Relaxation rate of a facilitated spin chain with a softened constraint

In equilibrium the sites of an infinite chain independently hold 0 or 1, with probabilities 1/4 and 3/4. Site i is redrawn at rate 1 if at least one of the sets {i + 1} and {i + 2, i + 3} holds only 1's, and at rate 1/20 otherwise. Bound the generator's gap Δ.

All bounds are rounded outwards (lower ones down, upper ones up). The percentage width comes from the printed bounds, as does the percentage after “at least”, which is rounded down.

Minus the generator is H = Σhᵢ, where hᵢ = g(1 − average over site i), and the rate g depends on the context, which is written with a dot for that site. Comparison with independent sites gives Δ ≥ 1/20.

On 2 free sites (in parentheses) between fixed ones, the nonzero blocks of H are
(00,01,10,11)000 (and 2 more with this spectrum): [[6,−3,−3,0], [−1,61,0,−60], [−1,0,4,−3], [0,−20,−1,21]]/80, characteristic polynomial x(20x − 1)(1600x² − 1760x + 141), eigenvalues 0, 1/20, (22 − 7√7)/40, (22 + 7√7)/40
(00,01,10,11)011 (and 2 more with this spectrum): [[63,−60,−3,0], [−20,80,0,−60], [−1,0,61,−60], [0,−20,−20,40]]/80, characteristic polynomial x(x − 1)(80x² − 164x + 65), eigenvalues 0, (41 − √381)/40, 1, (41 + √381)/40
(00,01,10,11)110 (and 1 more with this spectrum): [[6,−3,−3,0], [−1,4,0,−3], [−1,0,4,−3], [0,−1,−1,2]]/4, eigenvalues 0, 1 (×2), 2

On 3 free sites, the slowest blocks of H are
(000,001,010,011,100,101,110,111)000 (and 2 more with this spectrum): [[9,−3,−3,0,−3,0,0,0], [−1,64,0,−60,0,−3,0,0], [−1,0,64,−3,0,0,−60,0], [0,−20,−1,81,0,0,0,−60], [−1,0,0,0,7,−3,−3,0], [0,−1,0,0,−1,62,0,−60], [0,0,−20,0,−1,0,24,−3], [0,0,0,−20,0,−20,−1,41]]/80, eigenvalues 0, 1/20, (22 − 7√7)/40, 0.124, 0.550, …
(000,001,010,011,100,101,110,111)011: [[66,−60,−3,0,−3,0,0,0], [−20,83,0,−60,0,−3,0,0], [−1,0,121,−60,0,0,−60,0], [0,−20,−20,100,0,0,0,−60], [−1,0,0,0,64,−60,−3,0], [0,−1,0,0,−20,81,0,−60], [0,0,−20,0,−1,0,81,−60], [0,0,0,−20,0,−20,−20,60]]/80, characteristic polynomial x(x − 1)(20x − 21)(80x² − 164x + 65)(3200x³ − 13120x² + 15402x − 4323), eigenvalues 0, 0.409, (41 − √381)/40, 1, 21/20, …

A short certificate, checked exactly, is M = 0.1{h₁,h₂} + 0.5{h₂,h₃} + 0.4{h₃,h₄} + {h₂,h₄} + {h₁,h₄} + ΣᵢΣ_P aᵢ(P) g(P) Pᵢ ≥ 0, where h = Σg(P) P, with one projector P for each context:
context | g | a₁, a₂, a₃, a₄ | g − Σa
·000 | 1/20 | −0.06, −0.1, −0.02, 0.02 | 0.21
·001 | 1/20 | −0.9, 0.75, −0.02, 0.01 | 0.21
·010 | 1/20 | −0.6, −0.65, 1, 0.09 | 0.21
·011 | 1 | 0.4, 0.75, −0.4, 0.04 | 0.21
·100 | 1 | 0, 0.28, 0.5, 0.01 | 0.21
·101 | 1 | 0, 0.2, 0.55, 0.04 | 0.21
·110 | 1 | 0.1, 0.4, 0.2, 0.09 | 0.21
·111 | 1 | −0.06, 0.4, 0.4, 0.05 | 0.21
The anticommutators have total weight 1 at each distance up to 3, as in H², and farther terms commute and have products ≥ 0. So the translates of M add up to at most H² − 0.21H, and Δ ≥ 0.21.

Upper bounds. A test function Σₓe^(ikx)uₓ gives Δ ≤ f/S, its Dirichlet form over its variance, per site. Below, [w] is 1 where the string w occurs and 0 elsewhere. For u = [10] at k = π, f sums probability × rate × |change|² over one direction of each move that contributes: 0(1→0)00 3/256 × 1/80 × 1; 0(1→0)010 9/1024 × 1/80 × 1; 0(1→0)011 27/1024 × 1/4 × 1; 1(1→0)00 9/256 × 1/80 × 4; 1(1→0)010 27/1024 × 1/80 × 4; 1(1→0)011 81/1024 × 1/4 × 4; 1(1→0)1 27/64 × 1/4 × 1. S is the Fourier sum of the covariances at all distances, and both come from unrounded values. The best few distinct bounds from each length of string, with k the best multiple of π/2 or π/3 for each u:
u | mean | covariance at distance 0, 1, … | k | S | f | Δ ≤
[0] | 1/4 | 3/16 | 0 | 3/16 | 0.16802 | 0.897
[00] | 1/16 | 15/256, 3/256 | 0 | 21/256 | 0.0831 | 1.02
[10] | 3/16 | 39/256, −9/256 | π | 57/256 | 0.1945 | 0.874
[000] | 1/64 | 63/4096, 15/4096, 3/4096 | 0 | 99/4096 | 7119/327680 | 791/880
[101] | 9/64 | 495/4096, −81/4096, 27/4096 | π | 711/4096 | 0.174 | 1.01
[0000] | 1/256 | 255/65536, 63/65536, 15/65536, 3/65536 | 0 | 417/65536 | 0.00567 | 0.892
[00000] | 1/1024 | 0.000976, 0.000243, 0.0000601, 0.0000143, … | 0 | 0.001616 | 0.001479 | 0.916
[000000] | 1/4096 | 0.000244, 0.0000610, 0.0000152, 3.76×10⁻⁶, … | 0 | 0.000406 | 0.000385 | 0.949
Optimizing u on 2, 3, 7, 9 sites (2, 4, 64, 256 parameters, 0.4 s) gives Δ ≤ 0.852, 0.761, 0.630, 0.622.

Lower bounds. Let εₘ be the least nonzero level of m consecutive terms with the worst fixed boundary. Terms more than 3 apart commute, so their products are ≥ 0, and ‖h‖ ≤ 1. Squaring the block and adding its translates, as Knabe did, then gives Δ ≥ (mεₘ − 3²)/(m − 3), which no length below makes positive. More flexibly, a semidefinite program makes Σᵢⱼhᵢhⱼ/(m − |i − j|) − γΣhᵢ/m + Y⊗1 − 1⊗Y ≥ 0 on the block, where Y acts on the excited states of m − 1 terms, within each class of strings that they connect. Over all translates Y cancels and only distant products are missing, so H² ≥ γH and Δ ≥ γ.
m | largest matrix | εₘ ≥ | that boundary | unknowns in Y | γ | seconds
4 | 16 | 1/20 | …000 | 224 | 0.254 | 0.08
5 | 32 | 1/20 | …000 | 960 | 0.326 | 0.4
6 | 64 | 1/20 | …000 | 3968 | 0.399 | 13
7 | 128 | 0.049999 | …000 | – | not run | 0.07
8 | 256 | 0.049999 | …000 | – | not run | 0.3

What mattered at m = 5. Each version of that inequality is limited by a worst block state (uncertified), whose products at distance 0, 1, … add up to about the best γ, in units of its energy. With Y = 0 it has ≈0, ≈0, ≈0, ≈0, 100% of its energy on successive terms (averaged over degenerate states), whereas Y forces equal shares.
version | % of its energy in the leading contexts | products by distance | γ
Y = 0 | ·000: 33, ·001: 33, ·010: 33 (100% in all before rounding) | 0.0500, ≈0, ≈0, ≈0, ≈0 | 0.0499
no products beyond distance 3 | ·000: 97, ·100: 2, the rest: 1 | 0.079, 0.041, 0.065, 0.072 | 0.255
full | ·000: 96, ·100: 3, ·011: <1, the rest: 1 | 0.088, 0.036, 0.061, 0.071, 0.070 | 0.326

So 0.399 ≤ Δ ≤ 0.622, a width of 36% of the upper bound. The level ε₈ ≤ 0.050001, with ≈0, ≈0, ≈0, ≈0, ≈0, ≈0, ≈0, 100% of its energy on successive terms (averaged over its degenerate states), lies at least 87% below Δ: the ends put it inside the bulk gap.